A wire with three sharp bends

A hard-walled strip of width 1 has mitred corners. Its centre line comes from infinity, turns 105° left at A, runs 2, turns 75° right at B, runs 3, turns 60° right at C, and goes on for ever. Bound the eigenvalues λₙ of −∇² below the continuum's edge π².

Bounds are rounded outwards (lower ones down, upper ones up). Gaps and binding energies come from the printed numbers.

Let the two leads start 1/4 beyond the first and last inner corners. Cut each lead off. A hard wall at the cut raises the levels. A Robin wall with the coefficient κ = √(t − ε), where t is that lead's threshold, can only lower any level that lies below the energy ε. With ε at the edge, finite elements (Lehmann–Goerisch from below, Ritz from above) bracket the count:

lead kept, in widths | Robin levels ≥ | hard levels ≤ | count | time
0 | 8.143, 9.460, 10.03 | 9.210, 10.21 | 1 to 2 | 0.4 s
1/2 | 8.438, 9.547, 10.00 | 8.774, 9.869, 10.63 | 2 | 0.4 s
3/2 | 8.566, 9.614, 9.974 | 8.604, 9.724, 10.23 | 2 | 0.4 s

Putting ε at each level gives the lower bounds below, and trial tails that decay at the rate κ give the upper ones. Binding is the edge minus the upper bound.

n | κ | lower | upper | binding/edge | gap/binding
1 | 1.132 | 8.5828 | 8.5858 | 13.0% | 0.23%
2 | 0.4592 | 9.65840 | 9.65861 | 2.14% | 0.10%

So exactly two levels lie below the edge. By the same method, a lone bend has its lowest level in [9.7195, 9.7199] at 60°, [9.5159, 9.5166] at 75° and [8.6429, 8.6454] at 105°. So by the upper bounds λ₁ binds 1.05 times as strongly as the sharpest bend alone. The table gives the trial probabilities (uncertified).

n | AB | BC | both ends
1 | 50.9% | 4.2% | 44.9%
2 | 8.1% | 54.1% | 37.8%